Proving the ground-state spin of a seven-site cluster with 15 bonds as a site energy varies

The seven sites have one orbital each, and the 15 bonds are 1–2–…–7, 1–3, 1–5, 1–6, 1–7, 2–5, 2–6, 3–5, 3–6 and 4–7. The Hamiltonian is H = −t Σ hᵢⱼ + U Σ nᵢ↑nᵢ↓, where hᵢⱼ = Σσ (c†ᵢσ cⱼσ + h.c.) hops along a bond. Here t = 1 and U = 4, so energies are in units of t.

Let H(λ) be this Hamiltonian with the energy of sites 4 and 7 raised by λ. E(S) is the finite model's lowest energy with four electrons and total spin S. Which spin is lowest at each point of 1.5 ≤ λ ≤ 4?

Lower bounds are rounded down, intervals where the spin is proved are rounded inwards, and those that contain a crossing outwards. Percentages come from the printed intervals.

Values on a grid prove nothing in between, but each E is a minimum of functions linear in λ, and so is concave. It therefore lies above the chord through any two lower bounds, between their points, and below the straight line ⟨H(λ)⟩ of any one trial state, whose slope is that state's occupation of the shifted sites. The lower bounds below come from verified Cholesky factorizations (the numbers of multiplets are 196 for S = 0 and 210 for S = 1; 0.2 s in all), and the lines from the lowest state at each point, rounded upwards.

λ | E(0) ≥ | line above E(0) | E(1) ≥ | line above E(1) | other spins ≥
1.5 | −6.8237 | −8.2506 + 0.9514λ | −6.9959 | −8.6558 + 1.1067λ | −2.8865
2.2 | −6.3002 | −7.5985 + 0.5902λ | −6.3281 | −8.0746 + 0.794λ | −2.4019
2.35 | −6.2154 | −7.4891 + 0.5421λ | −6.2142 | −7.92 + 0.726λ | −2.3253
2.5 | −6.1373 | −7.3873 + 0.5001λ | −6.1102 | −7.7631 + 0.6612λ | −2.2565
3 | −5.9163 | −7.0879 + 0.3906λ | −5.8270 | −7.2717 + 0.4817λ | −2.0722
4 | −5.6007 | −6.6166 + 0.254λ | −5.4609 | −6.5728 + 0.2781λ | −1.8340

The lines above E(0) from λ = 3 and 4 meet at λ ≈ 3.45022, at a height of −5.7402. The nearest rival chord, under E(1), is at −5.6622 there and clears both ends too, so S = 0 on that whole interval. Between λ = 2.2 and 2.35, the chord under E(0) minus the line −8.0746 + 0.794λ above E(1) goes from 0.0276 to −0.0067, which gives S = 1 from 2.2 up to 2.320. Between λ = 2.5 and 2.35, the chord under E(1) minus the line −7.3873 + 0.5001λ above E(0) goes from 0.02685 to −0.002135, which gives S = 0 from 2.5 down to 2.362. The points were chosen one at a time, each near the middle of a long stretch that was still open. Using every interval's chords and the lines from its two ends, they decide this much:

point added | proved | share of the range left open
1.5 and 4 | S = 1 on (1.5, 1.77); S = 0 on (3.62, 4) | 74%
3 | S = 1 on (1.5, 1.84); S = 0 on (2.78, 4) | 38%
2.5 | S = 1 on (1.5, 1.9); S = 0 on (2.44, 4) | 22%
2.2 | S = 1 on (1.5, 2.309); S = 0 on (2.382, 4) | 2.9%
2.35 | S = 1 on (1.5, 2.3406); S = 0 on (2.3456, 4) | 0.20%

The triplet and the singlet cross somewhere in 2.3406 ≤ λ ≤ 2.3456. At λ = 2.35 their lines' slopes are 0.726 and 0.5421, so raising λ favours the singlet.